Overlapping pair projectors on a graph of six sites and eight bonds

Each site has d states, and Pᵢⱼ projects two sites on the pair state (i,j) = Σₖ|kk⟩/√d. Enclose the lowest eigenvalue E₀ of
  (a) H = −3P₁₂ − 2P₁₃ − 2P₂₄ − 4P₃₄ − 2P₃₅ − 2P₃₆ − 2P₄₅ − 2P₄₆, with d = 5
  (b) H = −2P₁₂ − P₁₃ − P₂₄ − P₃₄ − 2P₃₅ − 2P₃₆ − 2P₄₅ − 2P₄₆, with d = 3
  (c) H = −P₁₂ − P₁₃ − P₂₄ − P₃₄ − P₃₅ − P₃₆ − P₄₅ − P₄₆, with d = 4
  (d) H = −3P₁₂ − 4P₁₃ − 4P₂₄ − 4P₃₄ − 4P₃₅ − 4P₃₆ − 4P₄₅ − 4P₄₆, with d = 5

Bounds, including intermediate ones, are rounded outwards (lower ones down, upper ones up). Percentages come from the rounded numbers as printed.

(a) Giving each term its own lowest eigenvalue, E₀ ≥ −19. Two projectors that share a site obey PP′P = P/d², so their ranges overlap by 1/d. Divide each bond's coupling into weights w for its two ends. Around one site, Σ wP is then at most the top eigenvalue of the Gram matrix with diagonal w and other entries √(ww′)/d. That matrix is diagonal plus rank one, so a number λ, no less than any w, is at least that eigenvalue if Σ w/(dλ − (d − 1)w) ≤ 1. Split −H into the left sides of
  (3/2)P₁₂ + P₁₃ ≤ 1.6, as 1.5/2 + 1/4 = 1
  (3/2)P₁₂ + P₂₄ ≤ 1.6, as 1.5/2 + 1/4 = 1
  P₁₃ + 2P₃₄ + 2P₃₅ + 2P₃₆ ≤ 2.93, as 1/10.65 + 2/6.65 + 2/6.65 + 2/6.65 ≤ 0.9962
  P₂₄ + 2P₃₄ + 2P₄₅ + 2P₄₆ ≤ 2.93, as 1/10.65 + 2/6.65 + 2/6.65 + 2/6.65 ≤ 0.9962
So E₀ ≥ −9.06.

For an upper bound, take a + b + c with a = (1,2)(3,4)(5,6), b = (1,2)(3,5)(4,6), c = (1,2)(3,6)(4,5). Two such products, drawn together, form loops, and overlap by d^(loops − pairs). Pᵢⱼ multiplies that by 1 if i and j are an odd number of steps apart on a loop, by 1/d if an even number, and by 1/d² if on different loops. So
  ⟨a|H|a⟩ = −(7 + 12/25) = −187/25
  ⟨a|b⟩ = 1/5, ⟨a|H|b⟩ = −(1/5)(11 + 4/5 + 4/25) = −299/125
  ⟨a|c⟩ = 1/5, ⟨a|H|c⟩ = −(1/5)(11 + 4/5 + 4/25) = −299/125
  ⟨b|H|b⟩ = −(7 + 12/25) = −187/25
  ⟨b|c⟩ = 1/5, ⟨b|H|c⟩ = −(1/5)(11 + 4/5 + 4/25) = −299/125
  ⟨c|H|c⟩ = −(7 + 12/25) = −187/25
and ⟨H⟩ = [−187/25 + 2·(−299/125) + 2·(−299/125) − 187/25 + 2·(−299/125) − 187/25]/[1 + 2·(1/5) + 2·(1/5) + 1 + 2·(1/5) + 1] = −8.76.

Hence −9.06 ≤ E₀ ≤ −8.76, a gap of 3.8% of the trial energy's depth below the spectrum's mean (at −19/25).

(b) Term by term, E₀ ≥ −13. Split −H into the left sides of
  P₁₂ + (1/2)P₁₃ ≤ 1.1, as 1/1.3 + 0.5/2.3 ≤ 0.9867
  P₁₂ + (1/2)P₂₄ ≤ 1.1, as 1/1.3 + 0.5/2.3 ≤ 0.9867
  (1/2)P₁₃ + (1/2)P₃₄ + 2P₃₅ + 2P₃₆ ≤ 2.87, as 0.5/7.61 + 0.5/7.61 + 2/4.61 + 2/4.61 ≤ 0.9991
  (1/2)P₂₄ + (1/2)P₃₄ + 2P₄₅ + 2P₄₆ ≤ 2.87, as 0.5/7.61 + 0.5/7.61 + 2/4.61 + 2/4.61 ≤ 0.9991
So E₀ ≥ −7.94.

For an upper bound, take a + b with a = (1,2)(3,5)(4,6), b = (1,2)(3,6)(4,5). So
  ⟨a|H|a⟩ = −(6 + 7/9) = −61/9
  ⟨a|b⟩ = 1/3, ⟨a|H|b⟩ = −(1/3)(10 + 1/3 + 2/9) = −95/27
  ⟨b|H|b⟩ = −(6 + 7/9) = −61/9
and ⟨H⟩ = [−61/9 + 2·(−95/27) − 61/9]/[1 + 2·(1/3) + 1] = −139/18 ≤ −7.7222.

Hence −7.94 ≤ E₀ ≤ −7.7222, a gap of 3.5% of the trial energy's depth below the spectrum's mean (at −13/9). Numerically (uncertified) E₀ ≈ −7.8171, so the lower bound has 56% of the slack.

(c) Term by term, E₀ ≥ −8. Split −H into the left sides of
  (1/2)P₁₂ + (1/2)P₁₃ ≤ 0.625, as 0.5/1 + 0.5/1 = 1
  (1/2)P₁₂ + (1/2)P₂₄ ≤ 0.625, as 0.5/1 + 0.5/1 = 1
  (1/2)P₁₃ + (1/2)P₃₄ + P₃₅ + P₃₆ ≤ 1.41, as 0.5/4.14 + 0.5/4.14 + 1/2.64 + 1/2.64 ≤ 0.9992
  (1/2)P₂₄ + (1/2)P₃₄ + P₄₅ + P₄₆ ≤ 1.41, as 0.5/4.14 + 0.5/4.14 + 1/2.64 + 1/2.64 ≤ 0.9992
So E₀ ≥ −4.07.

For an upper bound, take a + b with a = (1,2)(3,5)(4,6), b = (1,2)(3,6)(4,5). So
  ⟨a|H|a⟩ = −(3 + 5/16) = −53/16
  ⟨a|b⟩ = 1/4, ⟨a|H|b⟩ = −(1/4)(5 + 1/4 + 2/16) = −43/32
  ⟨b|H|b⟩ = −(3 + 5/16) = −53/16
and ⟨H⟩ = [−53/16 + 2·(−43/32) − 53/16]/[1 + 2·(1/4) + 1] = −3.725.

Hence −4.07 ≤ E₀ ≤ −3.725, a gap of 11% of the trial energy's depth below the spectrum's mean (at −1/2). Numerically E₀ ≈ −3.8908, so the lower bound has 52% of the slack.

(d) Term by term, E₀ ≥ −31. Split −H into the left sides of
  (3/2)P₁₂ + P₁₃ ≤ 1.6, as 1.5/2 + 1/4 = 1
  (3/2)P₁₂ + P₂₄ ≤ 1.6, as 1.5/2 + 1/4 = 1
  3P₁₃ + 2P₃₄ + 4P₃₅ + 4P₃₆ ≤ 5.48, as 3/15.4 + 2/19.4 + 4/11.4 + 4/11.4 ≤ 0.9997
  3P₂₄ + 2P₃₄ + 4P₄₅ + 4P₄₆ ≤ 5.48, as 3/15.4 + 2/19.4 + 4/11.4 + 4/11.4 ≤ 0.9997
So E₀ ≥ −14.16.

For an upper bound, take a + b with a = (1,2)(3,5)(4,6), b = (1,2)(3,6)(4,5). So
  ⟨a|H|a⟩ = −(11 + 20/25) = −59/5
  ⟨a|b⟩ = 1/5, ⟨a|H|b⟩ = −(1/5)(19 + 4/5 + 8/25) = −503/125
  ⟨b|H|b⟩ = −(11 + 20/25) = −59/5
and ⟨H⟩ = [−59/5 + 2·(−503/125) − 59/5]/[1 + 2·(1/5) + 1] = −989/75 ≤ −13.1866.

Hence −14.16 ≤ E₀ ≤ −13.1866, a gap of 8.1% of the trial energy's depth below the spectrum's mean (at −31/25).